Infinite repulsion and resonating singlets on a graph of seven sites and eleven bonds

N electrons, at most one to a site, have the one-particle Hamiltonian T for each spin. Enclose the lowest eigenvalue E₀ for
  (a) T = (−c₁†c₂ − c₁†c₃ − c₁†c₄ − c₁†c₅ − 2c₁†c₆ − c₁†c₇ − c₂†c₃ − c₄†c₅ − c₄†c₆ − c₅†c₆ − c₆†c₇ + h.c.) − 4c₁†c₁ − c₄†c₄ − 2c₆†c₆; N = 6
  (b) T = (−c₁†c₂ − 2c₁†c₃ − c₁†c₄ − c₁†c₅ − 5c₁†c₆ − 2c₁†c₇ − 2c₂†c₃ − c₄†c₅ − c₄†c₆ − c₅†c₆ − 2c₆†c₇ + h.c.) − 10c₁†c₁ − 5c₃†c₃ + c₅†c₅ − 8c₆†c₆; N = 6
  (c) T = (−c₁†c₂ − c₁†c₃ − c₁†c₄ − c₁†c₅ − 2c₁†c₆ − c₁†c₇ − c₂†c₃ − c₄†c₅ − c₄†c₆ − c₅†c₆ − c₆†c₇ + h.c.) − 5c₁†c₁ − 2c₆†c₆; N = 6
  (d) T = (−2c₁†c₂ − 2c₁†c₃ + 2c₁†c₄ + 2c₁†c₅ − 4c₁†c₆ − 2c₁†c₇ − 4c₂†c₃ − c₄†c₅ + c₄†c₆ + c₅†c₆ − 4c₆†c₇ + h.c.) − 10c₁†c₁ − 7c₂†c₂ − 6c₃†c₃ + c₄†c₄ + c₅†c₅ − 9c₆†c₆ − 6c₇†c₇; N = 6

Bounds are rounded outwards (lower ones down, upper ones up). Percentages come from the rounded numbers as printed.

(a) Let P remove double occupancy, so that the Hamiltonian is H = PTP, summed over spins. For b = Σ vᵢcᵢ, the positive operator bPb†, summed over spins, acts as 2Σ vᵢ²(1 − nᵢ) minus the cross terms of b†b (Brandt and Giesekus). With b = c₁ + c₂ + c₃, c₁ + c₄ + c₅ + c₆, c₁ + c₆ + c₇, the vᵢ² add to (3, 1, 1, 1, 1, 2, 1), and
  H = Σ bPb† − 20 + 2n₁ + 2n₂ + 2n₃ + n₄ + 2n₅ + 2n₆ + 2n₇.
Filling the six sites with the smallest coefficients gives E₀ ≥ −20 + 11 = −9.

Apply every b† of both spins to the vacuum, and then P. Each Pb† annihilates the result, since Pb†P = Pb† and b†² = 0. Up to a common factor, each b†↑b†↓ places one singlet (i,j) = (c†ᵢ↑c†ⱼ↓ + c†ⱼ↑c†ᵢ↓)/√2 with amplitude vᵢvⱼ. Two coverings of the same sites form loops together, and overlap by (−½)^(N/2 − loops). Each row collects the coverings with the same empty sites:
empty sites | state | squared norm
1 | (2,3)(4,5)(6,7) | 1
2 | (1,3)(4,5)(6,7) | 1
3 | (1,2)(4,5)(6,7) | 1
4 | (1,5)(2,3)(6,7) + (1,7)(2,3)(5,6) | 1 + 1 − 1 = 1
5 | (1,4)(2,3)(6,7) + (1,7)(2,3)(4,6) | 1 + 1 − 1 = 1
6 | (1,7)(2,3)(4,5) | 1
7 | (1,6)(2,3)(4,5) | 1
The squares vanish on this state. Its energy is the rest of H with every nᵢ = 1, less the empty sites' coefficients averaged by these norms: ⟨H⟩ = −7 − (6·2 + 1)/7 = −62/7 ≤ −8.8571.

Hence −9 ≤ E₀ ≤ −8.8571, a gap of 7.7% of the trial energy's depth below the best single configuration (at −7). Numerically (uncertified) E₀ ≈ −8.9178, so the lower bound has 58% of the slack.

(b) With b = c₁ + c₂ + 2c₃, c₁ + c₄ + c₅ + c₆, 2c₁ + 2c₆ + c₇, the vᵢ² add to (6, 1, 4, 1, 1, 5, 1), and
  H = Σ bPb† − 38 + 2n₁ + 2n₂ + 3n₃ + 2n₄ + 3n₅ + 2n₆ + 2n₇.
Filling the six sites with the smallest coefficients gives E₀ ≥ −38 + 13 = −25.

The projected product has the parts
empty sites | state | squared norm
1 | 4(2,3)(4,5)(6,7) | 16
2 | 4(1,3)(4,5)(6,7) | 16
3 | 2(1,2)(4,5)(6,7) | 4
4 | 4(1,5)(2,3)(6,7) + 4(1,7)(2,3)(5,6) | 16 + 16 − 16 = 16
5 | 4(1,4)(2,3)(6,7) + 4(1,7)(2,3)(4,6) | 16 + 16 − 16 = 16
6 | 4(1,7)(2,3)(4,5) | 16
7 | 8(1,6)(2,3)(4,5) | 64
So ⟨H⟩ = −22 − (128·2 + 20·3)/148 = −893/37 ≤ −24.1351.

Hence −25 ≤ E₀ ≤ −24.1351, a gap of 76% of the trial energy's depth below the best single configuration (at −23). Numerically E₀ ≈ −24.2270, so the lower bound has 89% of the slack.

(c) With b = c₁ + c₂ + c₃, c₁ + c₄ + c₅ + c₆, c₁ + c₆ + c₇, the vᵢ² add to (3, 1, 1, 1, 1, 2, 1), and
  H = Σ bPb† − 20 + n₁ + 2n₂ + 2n₃ + 2n₄ + 2n₅ + 2n₆ + 2n₇.
Filling the six sites with the smallest coefficients gives E₀ ≥ −20 + 11 = −9.

The projected product has the parts
empty sites | state | squared norm
1 | (2,3)(4,5)(6,7) | 1
2 | (1,3)(4,5)(6,7) | 1
3 | (1,2)(4,5)(6,7) | 1
4 | (1,5)(2,3)(6,7) + (1,7)(2,3)(5,6) | 1 + 1 − 1 = 1
5 | (1,4)(2,3)(6,7) + (1,7)(2,3)(4,6) | 1 + 1 − 1 = 1
6 | (1,7)(2,3)(4,5) | 1
7 | (1,6)(2,3)(4,5) | 1
So ⟨H⟩ = −7 − (1 + 6·2)/7 = −62/7 ≤ −8.8571.

Hence −9 ≤ E₀ ≤ −8.8571, a gap of 7.7% of the trial energy's depth below the best single configuration (at −7). Numerically E₀ ≈ −8.8808, so the lower bound has 83% of the slack.

(d) With b = c₁ + 2c₂ + 2c₃, 2c₁ − c₄ − c₅ + c₆, c₁ + 2c₆ + 2c₇, the vᵢ² add to (6, 4, 4, 1, 1, 5, 4), and
  H = Σ bPb† − 50 + 2n₁ + n₂ + 2n₃ + 3n₄ + 3n₅ + n₆ + 2n₇.
Filling the six sites with the smallest coefficients gives E₀ ≥ −50 + 11 = −39.

The projected product has the parts
empty sites | state | squared norm
1 | 16(2,3)(4,5)(6,7) | 256
2 | 8(1,3)(4,5)(6,7) | 64
3 | 8(1,2)(4,5)(6,7) | 64
4 | −32(1,5)(2,3)(6,7) − 8(1,7)(2,3)(5,6) | 1024 + 64 − 256 = 832
5 | −32(1,4)(2,3)(6,7) − 8(1,7)(2,3)(4,6) | 1024 + 64 − 256 = 832
6 | 8(1,7)(2,3)(4,5) | 64
7 | 8(1,6)(2,3)(4,5) | 64
So ⟨H⟩ = −36 − (384·2 + 128 + 1664·3)/2176 = −658/17 ≤ −38.7058.

Hence −39 ≤ E₀ ≤ −38.7058, a gap of 17% of the trial energy's depth below the best single configuration (at −37). Numerically E₀ ≈ −38.7956, so the lower bound has 69% of the slack.